Consistent marginals for the spin-1 XYZ chain with single-ion anisotropy

Each site n ∈ ℤ has a spin Sₙ of length 1 (ħ = 1), and

H = Σₙ [SˣₙSˣₙ₊₁ + 0.75 SʸₙSʸₙ₊₁ + 0.2 SᶻₙSᶻₙ₊₁ + (Sᶻₙ)²].

Bound the ground-state energy per site, e, by requiring a cluster's density matrix to look translation invariant.

Gaps and percentages come from the printed, rounded numbers, unless stated otherwise.

On S₁S₂S₃, sharing each term equally among its copies gives

K = (1/2) (Sˣ₁Sˣ₂ + Sˣ₂Sˣ₃) + (3/8) (Sʸ₁Sʸ₂ + Sʸ₂Sʸ₃) + (1/10) (Sᶻ₁Sᶻ₂ + Sᶻ₂Sᶻ₃) + (1/3) [(Sᶻ₁)² + (Sᶻ₂)² + (Sᶻ₃)²],

whose translates add up to H. The sectors of K begin at −0.620 for even parity of the number of steps down from all spins up and −0.75774 for odd. So e ≥ −0.7578 (bounds are verified and rounded outwards). Averaged over translations, the true state has the same reduced density matrix (marginal) on S₁S₂ and S₂S₃, and minimizing ⟨K⟩ under that condition raises the bound to −0.7258. To see what matters, each row below requires one more operator to have the same mean on all its copies in the cluster. Each was picked for its gain and simplicity, from up to 13 tried at that step.

operator | copies' means in the previous optimal density matrix | e ≥ | part of the full gain so far
(Sᶻₙ)² | 0.28, 0.39, 0.28 | −0.7282 | 93%
(Sˣₙ)² | 0.917, 0.899, 0.917 | −0.7258 | 100%

The multipliers of these conditions add terms that cancel between translates. Rounded, they give the certificate

K′ = 0.5 Sˣ₁Sˣ₂ + 0.5 Sˣ₂Sˣ₃ + 0.375 Sʸ₁Sʸ₂ + 0.375 Sʸ₂Sʸ₃ + 0.1 Sᶻ₁Sᶻ₂ + 0.1 Sᶻ₂Sᶻ₃ + 0.1 (Sᶻ₁)² + 0.8 (Sᶻ₂)² + 0.1 (Sᶻ₃)² + 0.1 (Sˣ₁)² − 0.2 (Sˣ₂)² + 0.1 (Sˣ₃)².

The sectors of K′ begin at −0.655 for even parity and −0.72653 for odd. So e ≥ −0.7266. The last row's −0.7258 uses the multipliers before rounding, in a separate certificate.

On S₁…S₄, equal shares give −0.7165, and equal marginals on S₁S₂S₃ and S₂S₃S₄ give −0.6814.

operator | copies' means in the previous optimal density matrix | e ≥ | part of the full gain so far | lost if only this row is dropped (from unrounded values)
(Sˣₙ)²(Sˣₙ₊₁)² | 0.885, 0.836, 0.885 | −0.6967 | 56% | 4%
(Sᶻₙ)² | 0.289, 0.363, 0.363, 0.289 | −0.6878 | 82% | 43%
SᶻₙSᶻₙ₊₁ | −0.157, −0.108, −0.157 | −0.6830 | 95% | 7%
SˣₙSˣₙ₊₁ | −0.756, −0.732, −0.756 | −0.6814 | 100% | 5%

Rounded, the multipliers of these conditions give

K″ = 0.25 Sˣ₁Sˣ₂ + 0.5 Sˣ₂Sˣ₃ + 0.25 Sˣ₃Sˣ₄ + 0.25 Sʸ₁Sʸ₂ + 0.25 Sʸ₂Sʸ₃ + 0.25 Sʸ₃Sʸ₄ + 0.2 Sᶻ₂Sᶻ₃ + 0.05 (Sᶻ₁)² + 0.45 (Sᶻ₂)² + 0.45 (Sᶻ₃)² + 0.05 (Sᶻ₄)² + 0.1 (Sˣ₁)²(Sˣ₂)² − 0.2 (Sˣ₂)²(Sˣ₃)² + 0.1 (Sˣ₃)²(Sˣ₄)².

The sectors of K″ begin at −0.6819 for even parity and −0.650 for odd. So e ≥ −0.6819. The last row's −0.6814 uses the multipliers before rounding, in a separate certificate.

Matrix-product states of bond dimension χ give e ≤ −0.639 (χ = 2), −0.646 (χ = 4) and −0.647 (χ = 8 to 32). The best product state found has −0.5625, so the correlation energy is about 0.0845. The table's three lower bounds impose no condition, equal means for the terms of H, and equal marginals. The gap from the third to −0.647 is given relative to the correlation energy.

cluster | states | no condition | terms of H | marginals | gap | time
S₁S₂ | 9 | −0.911 | −0.911 | −0.911 | 312% | 0.03 s
S₁S₂S₃ | 27 | −0.7578 | −0.7282 | −0.7258 | 93% | 0.04 s
S₁…S₄ | 81 | −0.7165 | −0.683 | −0.6814 | 41% | 0.07 s
S₁…S₅ | 243 | −0.696 | −0.665 | −0.664 | 20% | 2 s

Hence −0.664 ≤ e ≤ −0.647. The lower bound comes from the marginals on S₁…S₅, by a separate certificate that is not printed. On S₁…S₅, operators outside H close 6% of the gap left at −0.665.

uncertified mean | optimum on 3 spins | on 5 | trial state
SˣₙSˣₙ₊₁ | −0.721 | −0.766 | −0.825
SʸₙSʸₙ₊₁ | −0.414 | −0.299 | −0.221
SᶻₙSᶻₙ₊₁ | −0.153 | −0.120 | −0.105
(Sᶻₙ)² | 0.336 | 0.350 | 0.365
(Sˣₙ)² | 0.901 | 0.928 | 0.951

The optimum has entropy under 0.01 bits on S₁S₂S₃ but 1.22 on S₁S₂, a drop that no translation-invariant state can have. On S₁…S₅ the drop is 1.2 bits.

With coefficient g on O = (Sᶻₙ)², equal marginals within S₁…S₄ and freshly optimized trial states with χ ≤ 16 give:

g | e ≥ | e ≤ | product state | gap | ⟨O⟩ at the optimum | in the trial state
0.25 | −0.986 | −0.961 | −0.879 | 30% | 0.464 | 0.470
0.5 | −0.875 | −0.847 | −0.766 | 35% | 0.426 | 0.436
1 | −0.6814 | −0.647 | −0.5625 | 41% | 0.345 | 0.365
1.5 | −0.530 | −0.484 | −0.391 | 49% | 0.262 | 0.279
2 | −0.418 | −0.376 | −0.250 | 33% | 0.190 | 0.168